Ground-state bootstrap of a loop of four Josephson junctions

Superconducting islands 1, 2 and 3 and the ground, 0, are joined by the junctions 1–0, 1–3 (area 2), 2–0 (two pairs at a time) and 2–3. A junction of the default area, 1, has capacitance C and Josephson energy 4, in units of e²/2C. A further capacitance 0.5C joins 1–0. H = 4nᵀc⁻¹n + V, where c is the capacitance matrix in units of C, nⱼ = −i ∂/∂φⱼ counts Cooper pairs, with no cut-off, and
  V = −4 cos φ₁ − 8 cos(φ₁ − φ₃) − 4 cos 2φ₂ − 4 cos(φ₂ − φ₃).
Bound the ground energy E₀ on both sides.

Bounds, including derived ones, are rounded outwards (lower ones down, upper ones up). Gaps and growth factors come from the printed numbers.

Here c = [3.5, 0, −2; 0, 2, −1; −2, −1, 3], so the charging energy is (40n₁² + 32n₁n₂ + 64n₁n₃ + 52n₂² + 56n₂n₃ + 56n₃²)/19. The ground state is invariant under (φ₁, φ₂, φ₃) → (−φ₁, −φ₂, −φ₃). For an angle θ, write i[H, θ] = 2κm with [θ, m] = i, and V′ = i[m, V]. The stationarity of m sin tθ is the recursion 2κt⟨m cos tθ m⟩ = ⟨V′ sin tθ⟩ − ½κt³⟨cos tθ⟩. For instance, at t = 1:
  θ = φ₁: κ = 40/19, m = n₁ + 0.4n₂ + 0.8n₃, V′ = 4 sin φ₁ + 1.6 sin(φ₁ − φ₃) + 3.2 sin 2φ₂ − 1.6 sin(φ₂ − φ₃)
    ⟨m cos θ m⟩ = 0.475 − 0.25⟨cos φ₁⟩ + 0.19⟨cos φ₃⟩ − 0.475⟨cos 2φ₁⟩ − 0.19⟨cos(2φ₁ − φ₃)⟩ − 0.38⟨cos(φ₁ + 2φ₂)⟩ + 0.19⟨cos(φ₁ + φ₂ − φ₃)⟩ − 0.19⟨cos(φ₁ − φ₂ + φ₃)⟩ + 0.38⟨cos(φ₁ − 2φ₂)⟩
  θ = φ₁ − φ₃: κ = 32/19, m = 0.25n₁ − 0.375n₂ − 0.75n₃, V′ = sin φ₁ + 8 sin(φ₁ − φ₃) − 3 sin 2φ₂ + 1.5 sin(φ₂ − φ₃)
    ⟨m cos θ m⟩ = (304 + 38⟨cos φ₃⟩ − 64⟨cos(φ₁ − φ₃)⟩ + 57⟨cos(φ₁ − φ₂)⟩ − 38⟨cos(2φ₁ − φ₃)⟩ − 304⟨cos(2φ₁ − 2φ₃)⟩ + 114⟨cos(φ₁ + 2φ₂ − φ₃)⟩ − 57⟨cos(φ₁ + φ₂ − 2φ₃)⟩ − 114⟨cos(φ₁ − 2φ₂ − φ₃)⟩)/256

For a real periodic F, H is the local energy ε = (H exp F)/exp F plus a positive form in the operators ∂ⱼ − ∂ⱼF. Take
  F = 0.8 cos φ₁ + 1.3 cos(φ₁ − φ₃) + 0.3 cos 2φ₂ + 0.6 cos(φ₂ − φ₃)
  ∂₁F = −0.8 sin φ₁ − 1.3 sin(φ₁ − φ₃)
  ∂₂F = −0.6 sin 2φ₂ − 0.6 sin(φ₂ − φ₃)
  ∂₃F = 1.3 sin(φ₁ − φ₃) + 0.6 sin(φ₂ − φ₃)
  ε = (−1464 − 1100 cos φ₁ − 208 cos φ₃ + 320 cos 2φ₁ − 2760 cos(φ₁ − φ₃) − 234 cos(φ₁ − φ₂) − 340 cos 2φ₂ − 216 cos(φ₂ + φ₃) − 1120 cos(φ₂ − φ₃) + 208 cos(2φ₁ − φ₃) + 192 cos(φ₁ + 2φ₂) − 192 cos(φ₁ + φ₂ − φ₃) + 192 cos(φ₁ − φ₂ + φ₃) − 192 cos(φ₁ − 2φ₂) + 676 cos(2φ₁ − 2φ₃) − 234 cos(φ₁ + 2φ₂ − φ₃) + 234 cos(φ₁ + φ₂ − 2φ₃) + 234 cos(φ₁ − 2φ₂ − φ₃) + 234 cos 4φ₂ + 216 cos(3φ₂ − φ₃) + 234 cos(2φ₂ − 2φ₃))/475
A sum of squares proves ε ≥ −12.3, so E₀ ≥ −12.3.

At level L, an operator O combines products of up to L of V's exponentials, and of up to L − 1 with one nⱼ. Every state has ⟨O†O⟩ ≥ 0, and the ground state is stationary and has ⟨O†[H, O]⟩ ≥ 0 too. The least and greatest ⟨H⟩ that they allow bound E₀, by exactly checked semidefinite duals. The gap is from the lower bound to the best trial energy, relative to the zero-point energy, E₀ − min V ≈ 9.18.

L | operators | lower, from ⟨O†O⟩ alone | lower | upper | gap | seconds
1 | 12 | −12.13 | −11.72 | none | 0.098 | 0.05
2 | 68 | −10.881 | −10.853 | −4.86 | 0.0034 | 8

Trial states give E₀ ≤ −8.36 (a product state) and E₀ ≤ −10.822 (all |nⱼ| ≤ 9). With constraints left out at level 2:

restriction | lower | distance from the best trial energy grows by
no exponential multiplies an nⱼ | −10.99 | ×5.4
⟨O†[H, O]⟩ ≥ 0 only at level 1, stationarity kept | −10.873 | ×1.6
no new operator uses φ₁ − φ₃ | −11.00 | ×5.7

The constraints bound other means too. The last two columns are uncertified.

mean of | certified at level 2, with ⟨H⟩ ≤ the trial energy | an optimum of ⟨O†O⟩ ≥ 0 at level 1 | product state
cos φ₁ | [0.769, 0.792] | 0.79 | 0.84
cos(φ₁ − φ₃) | [0.8436, 0.8515] | 0.85 | 0.68
cos 2φ₂ | [0.429, 0.468] | 0.52 | 0.48
cos(φ₂ − φ₃) | [0.739, 0.767] | 0.76 | 0.66

O = −sin φ₁ − 0.2 sin(φ₁ − φ₃) + 0.3 sin(φ₂ − φ₃) has zero mean, ⟨O[H, O]⟩ ≤ 2.065 and ⟨O²⟩ ≥ 0.433, so E₁ − E₀ ≤ 4.770 (diagonalization gives 4.283). The harmonic approximation min V + ½Σω, with min V ≈ −20 and ω ≈ 4.95, 5.66, 9.84, gives −9.775, which is provably too high.